Band minimum with Rashba spin–orbit coupling, in a hexagonal lattice with plane group p6mm

A spin-½ particle in the infinite plane has H = p² + 0.3 p₁σy − 0.3 p₂σx + V, where p₁ and p₂ are the components of −i∇ along ∇x and across it (on the side of ∇y), and

V = −0.5 C₁ − 0.3 C₂ + 0.2 C₃ − 0.2 C₄
C₁ = cos x + cos y + cos(x − y)
C₂ = cos(2x − y) + cos(x − 2y) + cos(x + y)
C₃ = cos 2x + cos 2y + cos(2x − 2y)
C₄ = cos 3x + cos 3y + cos(3x − 3y)

The coordinates are the phases bᵢ·r of the cell's reciprocal basis, so ∇² = ∂x² + ∂x∂y + ∂y², with energies in units of ħ²b₁²/2m. Reciprocal vectors G = (h, j) have integer entries, and |G|² = h² + hj + j². Bound its least energy E₁ over all Bloch vectors.

Bounds are rounded outwards (lower ones down, upper ones up), and squared distances are rounded up. Percentages come from the printed numbers.

Term by term V ≥ −(0.5×3 + 0.3×3 + 0.2×3 + 0.2×3) = −3.6, and subdividing the cell proves V ≥ v = −2.41. First bound E₀, the least energy of p² + V, whose eigenfunction is positive and so fully symmetric.

function | t = p² | mean square
f₁ = 1 | 0 | 1
f₂ = cos x + cos y + cos(x − y) | 1 | 3/2
f₃ = cos(2x − y) + cos(x − 2y) + cos(x + y) | 3 | 3/2
f₄ = cos 2x + cos 2y + cos(2x − 2y) | 4 | 3/2
f₅ = cos(3x − 2y) + cos(3x − y) + cos(2x − 3y) + cos(2x + y) + cos(x − 3y) + cos(x + 2y) | 7 | 3
f₆ = cos 3x + cos 3y + cos(3x − 3y) | 9 | 3/2
f₇ = cos(4x − 3y) + cos(4x − y) + cos(3x − 4y) + cos(3x + y) + cos(x − 4y) + cos(x + 3y) | 13 | 3
f₈ = cos 4x + cos 4y + cos(4x − 4y) | 16 | 3/2

C₁f₁ = f₂
C₂f₁ = f₃
C₃f₁ = f₄
C₄f₁ = f₆
Vf₁ = −0.5 f₂ − 0.3 f₃ + 0.2 f₄ − 0.2 f₆
C₁f₂ = (3/2) f₁ + f₂ + f₃ + (1/2) f₄
C₂f₂ = f₂ + f₄ + (1/2) f₅
C₃f₂ = (1/2) f₂ + f₃ + (1/2) f₅ + (1/2) f₆
C₄f₂ = (1/2) f₄ + (1/2) f₅ + (1/2) f₇ + (1/2) f₈
Vf₂ = −0.75 f₁ − 0.7 f₂ − 0.3 f₃ − 0.65 f₄ − 0.15 f₅ + 0.1 f₆ − 0.1 f₇ − 0.1 f₈

Orthogonal to f₁ and f₂, p² + V ≥ t + v ≥ 3 − 2.41 = 0.59. So E = −0.686 is a lower bound if the Schur complement of p² + V − E on f₁ and f₂ is nonnegative. Each other function lowers that by at most the product of its couplings over t + v − E, which leaves [[a, b], [b, c]], with
a = 0.686 − 0.135/1.276 − 0.06/2.276 − 0.06/7.276 ≥ 0.5455
c = 1.479 − 0.135/1.276 − 0.63375/2.276 − 0.0675/5.276 − 0.015/7.276 − 0.03/11.276 − 0.015/14.276 ≥ 1.0761
|b| = |−0.75 − 0.135/1.276 + 0.195/2.276 + 0.03/7.276| ≤ 0.766
As a > 0 and ac ≥ b², E₀ ≥ −0.686. From above, f₁ + u f₂ has energy (−1.5 u + 0.45 u²)/(1 + 1.5 u²), and u = 0.64 gives E₀ ≤ −0.480. More functions give −0.58451 ≤ E₀ ≤ −0.58450.

Without V the least energy is min [p² − 0.3 |p|] = −0.0225, so E₁ ≥ −2.4325. Multiplying the minimizing spinor plane wave by that eigenfunction gives E₁ ≤ E₀ − 0.0225 ≤ −0.6070. Completing squares, H = (p₁ + 0.15σy)² + (p₂ − 0.15σx)² − 0.045 + V. A gauge field, even a matrix one, can't bring the kinetic energy below that of the spinor's modulus, so this diamagnetic inequality gives E₁ ≥ E₀ − 0.045 ≥ −0.6296. Or give a share s of p² to the spin terms and the rest to V, and add the two parts' least energies. These rows include the best of s = 0.1, 0.2, …, 0.9:

s | spin part ≥ | lattice part ≥ | E₁ ≥
0.2 | −0.1125 | −0.7030 | −0.8155
0.4 | −0.0563 | −0.8568 | −0.9131

V's symmetries, with the spin turned to match, and time reversal leave 1/12 of the zone, a triangle with corners Γ = (0, 0), M = (1/2, 0) and K = (1/3, 1/3). Keep 218 spinor waves, and use H ≥ p² − 0.3 |p| − 2.41 on the rest, with |p| ≥ |G| − max |k|, in a Schur complement at energy 0.4, to get a lower matrix. Cut the domain into cells, and let μ be the lower matrix's least eigenvalue at k, which is at most the lowest band there. For any point c, μ − |k − c|² is concave in k, so its least value at the corners bounds the whole cell. With rounded entries, eight triangles give E₁ ≥ −0.6331:

corners | μ there | c | squared distance to c | least difference
Γ, (1/8, 0), (1/12, 1/12) | −0.6206, −0.6246, −0.6247 | (0.06, 0.04) | 0.0076, 0.0033, 0.0035 | −0.6282
(1/12, 1/12), (1/4, 0), (1/6, 1/6) | −0.6247, −0.6231, −0.6217 | (0.16, 0.08) | 0.0057, 0.0073, 0.0082 | −0.6304
(1/8, 0), (1/4, 0), (1/12, 1/12) | −0.6246, −0.6231, −0.6247 | (0.16, 0.04) | 0.0043, 0.0061, 0.0045 | −0.6292
(1/6, 1/6), (1/3, 1/12), (1/4, 1/4) | −0.6217, −0.6167, −0.6142 | (0.23, 0.16) | 0.0037, 0.0087, 0.0103 | −0.6254
(1/4, 0), (1/3, 1/12), (1/6, 1/6) | −0.6231, −0.6167, −0.6217 | (0.23, 0.08) | 0.0052, 0.0111, 0.0061 | −0.6283
(1/4, 0), M, (1/3, 1/12) | −0.6231, −0.6096, −0.6167 | (0.35, 0) | 0.0100, 0.0225, 0.0059 | −0.6331
(1/4, 1/4), (1/3, 1/12), K | −0.6142, −0.6167, −0.6081 | (0.33, 0.19) | 0.0052, 0.0111, 0.0211 | −0.6292
(1/3, 1/12), M, K | −0.6167, −0.6096, −0.6081 | (0.39, 0.16) | 0.0135, 0.0201, 0.0235 | −0.6316

Ritz's value at about (0.094, 0.086), found by the bisection below, gives E₁ ≤ −0.624672. The slack is the distance to the best upper bound, as a share of E₀ − E₁ ≈ 0.0402. Now bisect the worst cell repeatedly, each half keeping its parent's bound if that is better. Here the corner values and distances aren't rounded.

method | E₁ ≥ | slack | time
diamagnetic | −0.6296 | 12% | –
sharing, s = 0.2 | −0.8155 | 475% | –
one triangle | −0.6978 | 182% | 51 ms
eight triangles | −0.6327 | 20% | 0.6 s
30 triangles | −0.62566 | 2.5% | 2.1 s
120 triangles | −0.624744 | 0.18% | 9.2 s
500 triangles | −0.624676 | 0.010% | 41 s

So −0.624676 ≤ E₁ ≤ −0.624672. At Γ the band is at least −0.6206, so the minimum isn't there. The spin terms gain between 1.78 and 1.79 times what they do without V. At other couplings:

spin–orbit terms times | E₀ − E₁ | without V | a near-best k
0.5 | [0.0100, 0.0101] | 0.0056 | (0.04, 0.04)
1 | [0.0401, 0.0402] | 0.0225 | (0.09, 0.09)
1.5 | [0.0897, 0.0899] | 0.0506 | (0.16, 0.13)